Stretching zero-point energy of fluoronitromethane

Consider the 6 bonds of fluoronitromethane (SMILES O=[N+]([O-])CF), with the dihedral O–N–C–F near 0°, leaving out all other motion: 1 is C–F (1.339 Å, a = 2.07 Å⁻¹); 2 is C–N (1.522 Å, a = 2.05 Å⁻¹); 3 is N–O (1.208 Å, a = 2.55 Å⁻¹); 4 is N–O (1.216 Å, a = 2.54 Å⁻¹); 5 and 6 are C–H (1.101 Å, a = 1.93 Å⁻¹). With Δrᵢ a bond's extension and aᵢ its Morse parameter, let xᵢ = aᵢΔrᵢ ∈ ℝ, pᵢ = −i∂/∂xᵢ and yᵢ = 1 − exp(−xᵢ). Wilson's kinetic matrix and B3LYP/def2-SVP force constants, rounded and without couplings under 0.4%, give symmetric matrices g and f. In cm⁻¹, H = p·gp + y·fy, with

p·gp = 9.82p₁² + 11p₂² + 14.7p₃² + 14.6p₄² + 67.5(p₅² + p₆²) − 4.2(p₁p₂ + p₁p₅ + p₁p₆) − 5.9p₂p₃ − 5.1p₂p₄ − 3(p₂p₅ + p₂p₆) − 9.6p₃p₄ − 3.8p₅p₆,
y·fy = 40600y₁² + 21300y₂² + 46800y₃² + 45200y₄² + 36300(y₅² + y₆²) + 5000(y₁y₂ + y₂y₃) + 1400y₁y₃ + 850y₁y₄ + 2600(y₁y₅ + y₁y₆) + 5800y₂y₄ + 680(y₂y₅ + y₂y₆) + 11000y₃y₄ + 310y₅y₆.

Bound its lowest eigenvalue E. All claims are about this model, not about experiment.

Bounds, including any figure marked "at least", are rounded outwards (lower ones down, upper ones up); within lower bounds, ε and d·η/2 are rounded up, and the bonds' energies down. The percentages below come from the printed numbers.

Uncoupled, each bond would be a Morse oscillator with energy √(gᵢᵢfᵢᵢ) − gᵢᵢ/4, in all 628.966 + 481.295 + 825.759 + 808.705 + 2·1548.452 = 5841.629. Since |2gᵢⱼpᵢpⱼ| ≤ ε(gᵢᵢpᵢ² + gⱼⱼpⱼ²) for ε = |gᵢⱼ|/√(gᵢᵢgⱼⱼ), and likewise for f, paying for the cross terms leaves the shares (0.633, 0.251, 0.44, 0.47, 0.833, 0.833) of the gᵢᵢ and (0.819, 0.714, 0.783, 0.776, 0.948, 0.948) of the fᵢᵢ. So E ≥ 453.08 + 204.22 + 485.22 + 488.88 + 2·1376.95 = 4385.3, and with one quantum in bond 2 the next level is at least 4789.61.

Completing a square with any vector field F(x) gives p·gp ≥ div F − F·g⁻¹F. Take F = N(y − η) for a matrix N with diagonal d, so that div F = Σdᵢ(1 − yᵢ), and put η = f⁻¹d/2. What remains is a quadratic form, and

E ≥ tr N − d·η/2 whenever f − Nᵀg⁻¹N ⪰ 0.

For N = diag(515.5, 286.8, 610.1, 608, 1475.6, 1475.6) that matrix has the pivots 11600, 11900, 13800, 8350, 2390, 9.86, and E ≥ 4971.6 − 34.80. The choice N = √(gf) makes the matrix vanish. Its trace is half the sum of the harmonic frequencies 852.7, 1255.1, 1436.5, 1776.7, 3089.3, 3167.6, which before their rounding is at least 5788.92. It has d = (621.77, 453.88, 800.99, 784.31, 1563.99, 1563.99) and η = (0.00564, 0.00748, 0.00722, 0.00726, 0.0212, 0.0212), whose unrounded values give d·η/2 ≤ 42.32.

From above, take the product of exp(−bᵢ(1 − mᵢ)xᵢ + bᵢyᵢ), with b = (64.3, 44, 56.42, 55.64, 23.19, 23.19) and means ⟨y⟩ = m = (0.00571, 0.00812, 0.00746, 0.0075, 0.0212, 0.0212). Its energy is 2900.80 (kinetic) + 2900.92 (variances) + 43.11 (m·fm). Ritz's method multiplies it by polynomials in y. Each distance below is to the best opposite bound, 5746.60 or 5746.99, relative to the anharmonic correction 42.32.

method | bound | distance | time
N diagonal | ≥ 4936.80 | 1910% | 40 ms
N on bonds that meet (24 entries) | ≥ 5743.6 | 8.0% | 40 ms
N full (36 entries) | ≥ 5746.60 | 0.92% | 20 ms
degree 0 (1 function) | ≤ 5844.9 | 232% | 50 ms
degree 2 (28 functions) | ≤ 5754.3 | 18% | 50 ms
degree 4 (210 functions) | ≤ 5747.7 | 2.6% | 70 ms
degree 6 (924 functions) | ≤ 5747.04 | 1.0% | 90 ms
degree 8 (3003 functions) | ≤ 5746.99 | 0.92% | 200 ms

Temple's inequality cannot start, since 4789.61 is 957 below the trial energy. So 5746.60 ≤ E ≤ 5746.99 for fluoronitromethane, and the uncoupled value is too high by at least 94.

Forcing some entries of N to zero, and maximizing its trace again, shows what the 5 kinds of pair with the largest |NᵢⱼNⱼᵢ| are worth; the loss is the fall in the lower bound. Couplings are relative to the geometric mean of the diagonal, and the correlation of the y's is the Ritz state's.

pairs | bonds | in g | in f | correlation | loss
(3,4) | N–O, N–O | −0.328 | 0.120 | −0.224 | 180
(2,3) | C–N, N–O | −0.232 | 0.079 | −0.155 | 120
(2,4) | C–N, N–O | −0.201 | 0.093 | −0.149 | 89
(1,2) | C–F, C–N | −0.202 | 0.085 | −0.146 | 62
(5,6) | C–H, C–H | −0.028 | 0.004 | −0.016 | 38

For other masses, recalculate the full N, and the Ritz value at degree 8 with b and m adapted to the new g. A deuteron on bond 5 makes g₅₅ = 36.37 and 5335.50 ≤ E ≤ 5335.89.

Gaps and ratios use the printed bounds unless stated. Intermediate decimals and uncertified values are each rounded from full precision. The final lower bound is that of the full N, kept to eight decimals.